A two-dimensional donor in a magnetic field, with a flux line: moment bounds

In effective atomic units H = ½(p + A)² − 1/r in the continuum plane, with A_φ = 0.1r + 0.5/r and no spin. Enclose E, the lowest level that goes as e^(imφ) with m = −3 and vanishes at the origin.

Bounds are rounded outwards (lower ones down, upper ones up). Gaps and percentages come from the printed numbers.

The radial potential is 3.125/r² − 1/r − 0.25 + 0.005r². Without the charge, the lowest radial function is g = r^(5/2) exp(−0.05r²), at 0.1. Write E = 0.1 − b. Then b > 0, and dropping the r² term gives b ≤ 73/180.

The true radial function ψ is positive, so μⱼ = ∫rʲgψ dr are moments of a positive measure. Testing the equation against rʲg gives (b + 0.1j)μⱼ₊₁ = μⱼ + ½j(j + 5)μⱼ₋₁. From μ₀ = 1,
  μ₁ = 1/b
  μ₂ = (μ₁ + 3μ₀)/(b + 0.1) = (10 + 30b)/[b(1 + 10b)]
  μ₃ = (μ₂ + 7μ₁)/(b + 0.2) = (85 + 500b)/[b(1 + 10b)(1 + 5b)]
  μ₄ = (μ₃ + 12μ₂)/(b + 0.3) = (2050 + 14600b + 18000b²)/[b(1 + 10b)(1 + 5b)(3 + 10b)]
  μ₅ = (μ₄ + 18μ₃)/(b + 0.4) = (33200 + 284500b + 540000b²)/[b(1 + 10b)(1 + 5b)(3 + 10b)(2 + 5b)]
  μ₆ = (μ₅ + 25μ₄)/(b + 0.5) = (271400 + 2541500b + 6530000b² + 4500000b³)/[b(1 + 10b)(1 + 5b)(3 + 10b)(2 + 5b)(1 + 2b)]

So every Hankel determinant of the moments is positive. Each is cleared of positive factors here, and solved within the interval left so far.
  μ₀μ₂ − μ₁²: −1 + 30b² > 0, so b ≥ 0.18257.
  μ₁μ₃ − μ₂²: −3 + 50b + 220b² − 900b³ > 0, so b ≤ 0.37020.
  3×3, from μ₀ to μ₄: 2 + 191b − 300b² − 18720b³ − 28800b⁴ + 341000b⁵ + 810000b⁶ > 0, so b ≥ 0.20500.
  3×3, from μ₁ to μ₅: −346 − 19125b + 97600b² + 3729900b³ + 15066000b⁴ − 48070000b⁵ − 373700000b⁶ − 540000000b⁷ > 0, so b ≤ 0.21349.
  4×4, from μ₀ to μ₆: 1300 + 140564b + 3530645b² + 55280920b³ + 455399400b⁴ + 396331600b⁵ − 20708642000b⁶ − 130616840000b⁷ − 115159500000b⁸ + 1616220000000b⁹ + 6822030000000b¹⁰ + 10871400000000b¹¹ + 6318000000000b¹² > 0, so b ≥ 0.20775.

To illustrate, take b a little off the final result. At b = 0.206, μ₁ to μ₆ are 4.854369, 25.66787, 146.9174, 899.0748, 5847.504 and 40119.51, and the matrix from μ₀ has pivots 1.00, 2.10, 3.42 and −1000. At b = 0.21, μ₁ to μ₇ are 4.761905, 25.03840, 142.3701, 868.2959, 5624.520, 38495.66 and 276672.6, and the matrix from μ₁ has pivots 4.76, 10.7, 30.9 and −2500. So both are excluded.

Exact root isolation continues this, with abs(b) taken at the last upper bound:
last moment | degree in b | b ≥ | b ≤ | gap/abs(b) | seconds
μ₂ | 2 | 0.18 | 0.41 | 1.1 | <0.001
μ₃ | 3 | 0.18 | 0.38 | 0.96 | 0.001
μ₄ | 6 | 0.20 | 0.38 | 0.87 | 0.002
μ₅ | 7 | 0.2050 | 0.2135 | 0.041 | 0.003
μ₆ | 12 | 0.2077 | 0.2135 | 0.028 | 0.006
μ₇ | 14 | 0.20775 | 0.20837 | 0.0030 | 0.006
μ₈ | 20 | 0.20802 | 0.20837 | 0.0017 | 0.01
μ₉ | 22 | 0.208020 | 0.208068 | 2.3e-4 | 0.02
μ₁₀ | 30 | 0.208044 | 0.208068 | 1.2e-4 | 0.03
μ₁₁ | 33 | 0.2080441 | 0.2080478 | 1.8e-5 | 0.04
μ₁₂ | 42 | 0.2080460 | 0.2080478 | 8.7e-6 | 0.1
μ₁₃ | 45 | 0.20804606 | 0.20804635 | 1.4e-6 | 0.1
μ₁₄ | 56 | 0.20804622 | 0.20804635 | 6.2e-7 | 0.2
So −0.10804635 ≤ E ≤ −0.10804622. First-order theory gives b ≈ √0.1·Γ(3)/Γ(7/2) ≈ 0.1903, which understates the binding by 8.5%.